The three lowest ³S levels of Be²⁺, with all forces screened at κ = 0.08

Two electrons move in continuous space around a fixed nucleus of charge 4. In atomic units,
H = p₁²/2 + p₂²/2 − 4exp(−0.08r₁)/r₁ − 4exp(−0.08r₂)/r₂ + exp(−0.08r₁₂)/r₁₂.
The ³S sector has L = 0, even parity and antisymmetry in the positions of 1 and 2. Its continuum starts at E∞, the screened 1s energy of Be³⁺. Enclose its lowest levels E₁ ≤ E₂ ≤ E₃, relative to the binding energies Bₖ = E∞ − Eₖ, taking the bound on E₄ from a homotopy.

Bounds and the final ranges are rounded outwards (lower ends down, upper ends up), but Ritz values along the path to the nearest. Gaps, shortfalls and margins come from the printed numbers, unless stated otherwise.

The start. Dropping exp(−0.08r₁₂)/r₁₂ leaves H(0), two electrons in −4exp(−0.08r)/r. Counting nodes in interval arithmetic gives −7.6847376958 ≤ E∞ ≤ −7.6847376956. Every other orbital lies above −1.7, and twice that exceeds E∞, so below E∞ one electron stays in 1s. Screening raises a level by between 0 and 0.32:
orbital | Coulomb | screened ≥ | Coulomb + 0.32
2s | −2.0000 | −1.6984 | −1.6800
3s | −0.8889 | −0.6084 | −0.5689
4s | −0.5000 | −0.2461 | −0.1800
5s | −0.3200 | −0.0965 | 0
6s | −0.2222 | −0.0313 | 0.0978
7s | −0.1633 | −0.0057 | 0.1567
Adding E∞, the lowest ³S levels of H(0) are at least −9.3832 (1s2s), −8.2932 (1s3s), −7.9309 (1s4s), −7.7813 (1s5s), −7.7161 (1s6s) and −7.6905 (1s7s).

The homotopy. H(t) = H(0) + t exp(−0.08r₁₂)/r₁₂ increases with t, so a lower bound on a level holds for all later t. Each step picks a t at which level j is still under the known bound ρ on level j + 1, and bounds level j by Temple's inequality, Eⱼ ≥ ⟨H⟩ − σ²/(ρ − ⟨H⟩), for a function of 87 terms with variance σ². It starts from H(0)'s level 6, and rounds each bound down:
t | known | ⟨H(t)⟩ | σ² | new
0.985 | E₆ ≥ −7.6905 | −7.69180 | 1.65e-6 | E₅ ≥ −7.6931
1 | E₅ ≥ −7.6931 | −7.72179 | 8.51e-6 | E₄ ≥ −7.7221
So the index falls from 6 to 4, and that level's Ritz value at t = 1 is −7.7219.

The lowest Ritz values along the path, in the homotopy's space of 87 terms:
t | E₁ | E₂ | E₃ | E₄ | E₅
0 | −9.3831 | −8.2931 | −7.9308 | −7.7812 | −7.7160
0.25 | −9.2176 | −8.2204 | −7.8955 | −7.7638 | −7.7082
0.5 | −9.0580 | −8.1519 | −7.8627 | −7.7481 | −7.7015
0.75 | −8.9047 | −8.0874 | −7.8326 | −7.7341 | −7.6960
1 | −8.7577 | −8.0271 | −7.8052 | −7.7219 | −7.6916

Temple and Lehmann. Take the bound on E₄ as ρ = −7.7221. No level lies between E₃ and ρ, so (H − E₃)(H + 7.7221) ≥ 0. Any ψ with ⟨H⟩ < −7.7221 and variance σ² then gives E₃ ≥ ⟨H⟩ − σ²/(−7.7221 − ⟨H⟩). Temple's bound uses the third Rayleigh–Ritz function, and Lehmann's the function that maximizes the right-hand side, among
ψ = P(Ω) exp(−4r₁ − 0.75r₂) + P(Ω − 2) exp(−6r₁ − 6r₂) − (1 ↔ 2),
where each P(n) is any polynomial of degree n in r₁, r₂, r₁₂ (absent for n < 0). The table gives the Ritz upper bound, that function's variance, the two lower bounds, and the gap from Lehmann to Ritz.
Ω | terms | Ritz | σ² | Temple | Lehmann | gap/B₃ | seconds
1 | 4 | 0.53 | 34.3 | – | – | – | 0.04
2 | 10 | −7.38 | 8.82 | – | – | – | 0.05
3 | 21 | −7.8047 | 0.00337 | −7.846 | −7.8111 | 0.053 | 0.1
4 | 38 | −7.8049 | 0.00578 | −7.875 | −7.8069 | 0.017 | 0.3
5 | 63 | −7.805167 | 7.92e-5 | −7.80613 | −7.80540 | 0.0019 | 0.6
6 | 97 | −7.805168 | 4.47e-5 | −7.80571 | −7.805225 | 4.7e-4 | 1
7 | 142 | −7.8051695 | 3.62e-6 | −7.805214 | −7.8051782 | 7.2e-5 | 3
8 | 199 | −7.80516957 | 6.96e-7 | −7.8051780 | −7.8051709 | 1.1e-5 | 7
Up to Ω = 2 the Ritz value exceeds −7.7221, so no lower bound is given. At Ω = 3, by the unrounded values, Lehmann gives up about 4.0e-5 in ⟨H⟩ to cut σ² from 0.00337 to 5.18e-4. Interval arithmetic certifies −7.8051709 ≤ E₃ ≤ −7.80516957, and the upper bound gives the scale B₃ ≈ 0.1204.

A certificate of 10 terms:
ψ = (1 − 3.88r₂ − 0.133r₁₂ + 2.4r₂² − 0.000555r₁r₁₂ + 0.0419r₁₂² − 0.337r₂³ − 0.00366r₁₂³) exp(−4r₁ − 0.75r₂) + (0.574r₂ + 2.02r₂²) exp(−6r₁ − 6r₂) − (1 ↔ 2)
has ⟨H⟩ ≈ −7.80484 and σ² ≈ 5.69e-4. Subtracting 5.69e-4/0.08274 gives E₃ ≥ −7.8118, which is 0.055 B₃ short of the upper bound. Refitting without each term in turn, with unrounded coefficients, multiplies the shortfall by 8.3, 29, 3.4, 32, 1.0, 2.5, 35, 1.8, 1.5, 1.3.

Uncertified moments of three trial functions for E₃, where a cusp is the mean logarithmic slope of ψ at contact:
function | Ritz, Ω = 3 | Lehmann, Ω = 3 | Ritz, Ω = 8
⟨r₁⟩ = ⟨r₂⟩ | 4.132 | 4.166 | 4.229
⟨r₁₂⟩ | 7.901 | 7.969 | 8.094
⟨1/r₁₂⟩ | 0.1663 | 0.1615 | 0.1637
cusp in r₁ (Kato's value: −4) | −3.998 | −4.000 | −4.000

Level 2. The lower bound on E₃, rounded down, now serves as ρ = −7.806, with
ψ = P(Ω) exp(−4r₁ − 1.3r₂) + P(Ω − 2) exp(−6r₁ − 6r₂) − (1 ↔ 2).
Ω | terms | Ritz | σ² | Temple | Lehmann | gap/B₂ | seconds
1 | 4 | −6.90 | 21.9 | – | – | – | 0.04
2 | 10 | −7.99 | 0.240 | −9.3 | −8.18 | 0.55 | 0.07
3 | 21 | −8.0247 | 0.0325 | −8.18 | −8.0305 | 0.017 | 0.2
4 | 38 | −8.02700 | 0.00387 | −8.045 | −8.02738 | 0.0011 | 0.4
5 | 63 | −8.027140 | 1.81e-4 | −8.02796 | −8.027166 | 7.6e-5 | 1
6 | 97 | −8.0271460 | 1.73e-5 | −8.027225 | −8.0271508 | 1.4e-5 | 2
7 | 142 | −8.02714636 | 6.33e-7 | −8.0271493 | −8.02714683 | 1.4e-6 | 4
Up to Ω = 1 the Ritz value exceeds −7.806, so no lower bound is given. At Ω = 2, by the unrounded values, Lehmann gives up about 0.010 in ⟨H⟩ to cut σ² from 0.240 to 0.0348. So −8.02714683 ≤ E₂ ≤ −8.02714636, and the upper bound gives the scale B₂ ≈ 0.3424.

A certificate of 9 terms:
ψ = (1 − 2.66r₂ − 0.104r₁₂ + 0.825r₂² + 0.0681r₁r₂ − 0.0913r₁r₁₂ + 0.0257r₁₂² + 0.00845r₁r₁₂² + 0.055r₂⁴) exp(−4r₁ − 1.3r₂) − (1 ↔ 2)
has ⟨H⟩ ≈ −8.02626 and σ² ≈ 0.00110. Subtracting 0.00110/0.22026 gives E₂ ≥ −8.0313, which is 0.012 B₂ short of the upper bound. Refitted without each term in turn, the shortfall grows by factors of 20, 23, 4.8, 9.5, 1.6, 1.7, 2.7, 1.3, 37.

What mattered for E₂. With the space at Ω = 6 restricted in one way at a time, the unrounded bounds lie this far from the unrounded Ritz value at Ω = 7, in units of B₂:
restriction | terms | Ritz above | Lehmann below
full space | 97 | 8.0e-7 | 1.3e-5
without exp(−6r₁ − 6r₂) | 84 | 3.0e-6 | 8.3e-5
no r₁₂ in P | 34 | 9.5e-4 | 0.037
even powers of r₁₂ in P | 58 | 6.6e-5 | 0.012
P linear in r₁₂ | 59 | 1.2e-5 | 0.0020
P quadratic in r₁₂ | 76 | 1.1e-6 | 1.1e-4

Level 1. The lower bound on E₂, rounded down, now serves as ρ = −8.028, with
ψ = P(Ω) exp(−4r₁ − 2r₂) + P(Ω − 2) exp(−6r₁ − 6r₂) − (1 ↔ 2).
Ω | terms | Ritz | σ² | Temple | Lehmann | gap/B₁ | seconds
0 | 1 | −7.6 | 24.8 | – | – | – | 0.03
1 | 4 | −8.73 | 0.414 | −9.32 | −8.84 | 0.10 | 0.04
2 | 10 | −8.7567 | 0.0210 | −8.786 | −8.7596 | 0.0027 | 0.07
3 | 21 | −8.757694 | 0.00132 | −8.7596 | −8.75783 | 1.3e-4 | 0.2
4 | 38 | −8.7577217 | 2.11e-5 | −8.757751 | −8.757737 | 1.4e-5 | 0.5
6 | 97 | −8.757722005 | 1.02e-6 | −8.7577235 | −8.75772264 | 5.9e-7 | 3
Up to Ω = 0 the Ritz value exceeds −8.028, so no lower bound is given. At Ω = 2, by the unrounded values, Lehmann gives up about 0.0022 in ⟨H⟩ to cut σ² from 0.0210 to 0.00366. So −8.75772264 ≤ E₁ ≤ −8.757722005, and the upper bound gives the scale B₁ ≈ 1.073.

A certificate of 8 terms:
ψ = (r₁₂ + 13r₂² − 1.8r₁r₂ − 2.6r₁² + 1.8r₁r₁₂ − 2.7r₂³ + 1.1r₁²r₂ + 0.77r₂⁴) exp(−4r₁ − 2r₂) − (1 ↔ 2)
has ⟨H⟩ ≈ −8.75725 and σ² ≈ 0.00158. Subtracting 0.00158/0.72925 gives E₁ ≥ −8.7595, which is 0.0017 B₁ short of the upper bound. Refitted without each term in turn, the shortfall grows by factors of 15, 62, 5.2, 2.8, 5.2, 3.4, 1.7, 2.4.

Where the slack in E₁ is. By quadrature, each range of the larger distance holds these shares of the Ritz function's probability and variance:
max(r₁, r₂) | probability at Ω = 4 | σ² at Ω = 2 | σ² at Ω = 4
below 0.1 | < 0.1% | 1.8% | 4.7%
0.1 to 0.5 | 0.2% | 46.0% | 30.0%
0.5 to 2 | 67.4% | 41.0% | 51.7%
2 to 5 | 32.3% | 11.1% | 12.1%
above 5 | 0.1% | 0.1% | 1.5%

What the starting level buys:
start at t = 0 | steps in t | E₄ ≥ | margin over E₃'s upper bound, in B₃
E₄ ≥ −7.7813 | none | −7.7813 | 0.20
E₅ ≥ −7.7161 | 1 | −7.7229 | 0.68
E₆ ≥ −7.6905 | 0.985, 1 | −7.7221 | 0.69

What follows. One unit of energy is about 27.211 eV, and the approximate values come from the lower ends. The last 2 columns show how far each lower bound falls short of the best upper one, divided by that level's scale.
k | Bₖ | ≈ Bₖ in eV | H(0) | Lehmann
1 | 1.072984309 to 1.072984945 | 29.2 | 0.58 | 5.9e-7
2 | 0.34240866 to 0.34240914 | 9.32 | 0.78 | 1.4e-6
3 | 0.12043187 to 0.12043321 | 3.28 | 1.0 | 1.1e-5
The fourth ³S level is bound by at most 0.038.